Building the Kantorovich potential of five electrons on 9 sites of a diamond lattice

A finite lattice model has five electrons, at most one per site. With coordinates in units of 1/√3, the sites are A (2,0,0), B (4,2,0), C (3,1,1), D (1,3,1), E (2,2,2), F (0,4,2), G (1,1,3), H (2,0,4), J (3,1,5). The screened pair energy 100 exp(−r/5)/r is rounded to w = 82, 44, 36, 27, 24, 20, 18 at squared distances r² = 1, 8/3, 11/3, 16/3, 19/3, 8, 9. The mean occupations are ρ = A 0.7, B 0.7, C 0.9, D 0.5, E 0.7, F 0.3, G 0.5, H 0.4, J 0.3. A plan is a mixture of configurations (lists of occupied sites) with these means, and V is the least mean repulsion of any plan. No quantum state with these occupations has less.

The pair energies are
   B  C  D  E  F  G  H  J
A 44 82 36 44 20 36 27 18
B    82 36 44 20 24 20 18
C       44 82 24 44 36 27
D          82 82 44 24 20
E             44 82 44 36
F                36 20 18
G                   82 44
H                      82

Given any potential u on the sites, call a configuration's repulsion minus its sum of u its net energy. If c is the lowest of the 126 net energies, averaging gives V ≥ c + Σ u_i ρ_i. Start from the Hartree potential Σ_{j≠i} w_ij ρ_j, rounded: u = A 194, B 185, C 246, D 210, E 259, F 153, G 218, H 180, J 145. The lowest is ABEFH, with c = 327 − 194 − 185 − 259 − 153 − 180 = −644, so V ≥ −644 + 1043.4 = 399.4.

If every lowest configuration has at most k electrons in a set S, but ρ(S) > k, raising u on S by δ gains δ(ρ(S) − k), until a fuller configuration ties. Each step scans many sets for an S with a large gain. It lists the configurations that are lowest, then one that ties with them soonest and its present net energy.
1. S = CEG has ρ = 2.1 but gets 1 from ABEFH. BCDGJ has 2 there, at 383 − 185 − 246 − 210 − 218 − 145 = −621, so δ = 23. Now u = (194, 185, 269, 210, 282, 153, 241, 180, 145), c = −667, V ≥ 424.7.
2. S = ABC has ρ = 2.3 but gets 2 from ABEFH, BCDGJ. ABCFG has 3 there, at 412 − 194 − 185 − 269 − 153 − 241 = −630, so δ = 37. Now u = (231, 222, 306, 210, 282, 153, 241, 180, 145), c = −741, V ≥ 435.8.
3. S = CE has ρ = 1.6 but gets 1 from ABCFG, ABEFH, BCDGJ. ACEFH has 2 there, at 423 − 231 − 306 − 282 − 153 − 180 = −729, so δ = 12. Now u = (231, 222, 318, 210, 294, 153, 241, 180, 145), c = −753, V ≥ 443.
4. S = DE has ρ = 1.2 but gets at most 1 from ABCFG, ABEFH, ACEFH, BCDGJ. ABDEH has 2 there, at 401 − 231 − 222 − 210 − 294 − 180 = −736, so δ = 17. Now u = (231, 222, 318, 227, 311, 153, 241, 180, 145), c = −770, V ≥ 446.4.
5. S = ABCEJ has ρ = 3.3 but gets 3 from ABDEH, ABEFH, ACEFH, BCDGJ. ACEFJ has 4 there, at 395 − 231 − 318 − 311 − 153 − 145 = −763, so δ = 7. Now u = (238, 229, 325, 227, 318, 153, 241, 180, 152), c = −791, V ≥ 448.5.
6. S = ABCEG has ρ = 3.5 but gets 3 from ABDEH, ABEFH, ACEFH, ACEFJ, BCDGJ. ABCEG has 5 there, at 564 − 238 − 229 − 325 − 318 − 241 = −787, so δ = 4/2 = 2. Now u = (240, 231, 327, 227, 320, 153, 243, 180, 152), c = −797, V ≥ 449.5.
7. S = CDE has ρ = 2.1 but gets at most 2 from ABCEG, ABDEH, ABEFH, ACEFH, ACEFJ, BCDGJ. ACDEJ has 3 there, at 471 − 240 − 327 − 227 − 320 − 152 = −795, so δ = 2. Now u = (240, 231, 329, 229, 322, 153, 243, 180, 152), c = −801, V ≥ 449.7.
8. S = BCDEF has ρ = 3.1 but gets 3 from ABCEG, ABDEH, ACDEJ, ACEFH, ACEFJ, BCDGJ. BCEFH has 4 there, at 416 − 231 − 329 − 322 − 153 − 180 = −799, so δ = 2. Now u = (240, 233, 331, 231, 324, 155, 243, 180, 152), c = −807, V ≥ 449.9.
9. S = ABCDF has ρ = 3.1 but gets 3 from ABCEG, ABDEH, ACDEJ, ACEFH, ACEFJ, BCDGJ, BCEFH. ABCDG has 4 there, at 472 − 240 − 233 − 331 − 231 − 243 = −806, so δ = 1. Now u = (241, 234, 332, 232, 324, 156, 243, 180, 152), c = −810, V ≥ 450.

The lowest configurations can now be mixed into ρ, and such a plan attains the bound:
probability | configuration | repulsion | sum of u
0.2 | ABCEG | 44 + 82 + 44 + 36 + 82 + 44 + 24 + 82 + 44 + 82 = 564 | 1374
0.2 | ACEFH | 82 + 44 + 20 + 27 + 82 + 24 + 36 + 44 + 44 + 20 = 423 | 1233
0.2 | BCDGJ | 82 + 36 + 24 + 18 + 44 + 44 + 27 + 44 + 20 + 44 = 383 | 1193
0.1 | ABCDG | 44 + 82 + 36 + 36 + 82 + 36 + 24 + 44 + 44 + 44 = 472 | 1282
0.1 | ABDEH | 44 + 36 + 44 + 27 + 36 + 44 + 20 + 82 + 24 + 44 = 401 | 1211
0.1 | ACDEJ | 82 + 36 + 44 + 18 + 44 + 82 + 27 + 82 + 20 + 36 = 471 | 1281
0.1 | BCEFH | 82 + 44 + 20 + 20 + 82 + 24 + 36 + 44 + 44 + 20 = 416 | 1226
Hence V = 0.2·564 + 0.2·423 + 0.2·383 + 0.1·472 + 0.1·401 + 0.1·471 + 0.1·416 = 450, which is 71.19 below the mean field, Σ_{i<j} w_ij ρ_i ρ_j = 521.19. Relative to that 71.19, the gap was 71% initially, 20% after step 2, 2.1% after step 5, 0.42% after step 7 and 0.14% after step 8.

Other starting points would have given:
trial potential | u, rounded | lowest | V ≥ | gap
zero | 0, 0, 0, 0, 0, 0, 0, 0, 0 | ABFGJ | 278 | 242%
the Fermi–Amaldi potential, 4/5 of Σ_{j≠i} w_ij ρ_j | 155, 148, 197, 168, 207, 122, 174, 144, 116 | ABEFH | 385.3 | 91%
the potential of ρ less the one unit of charge nearest the site (its own first) | 169, 160, 238, 169, 234, 103, 177, 131, 99 | ABEFH | 424.3 | 36%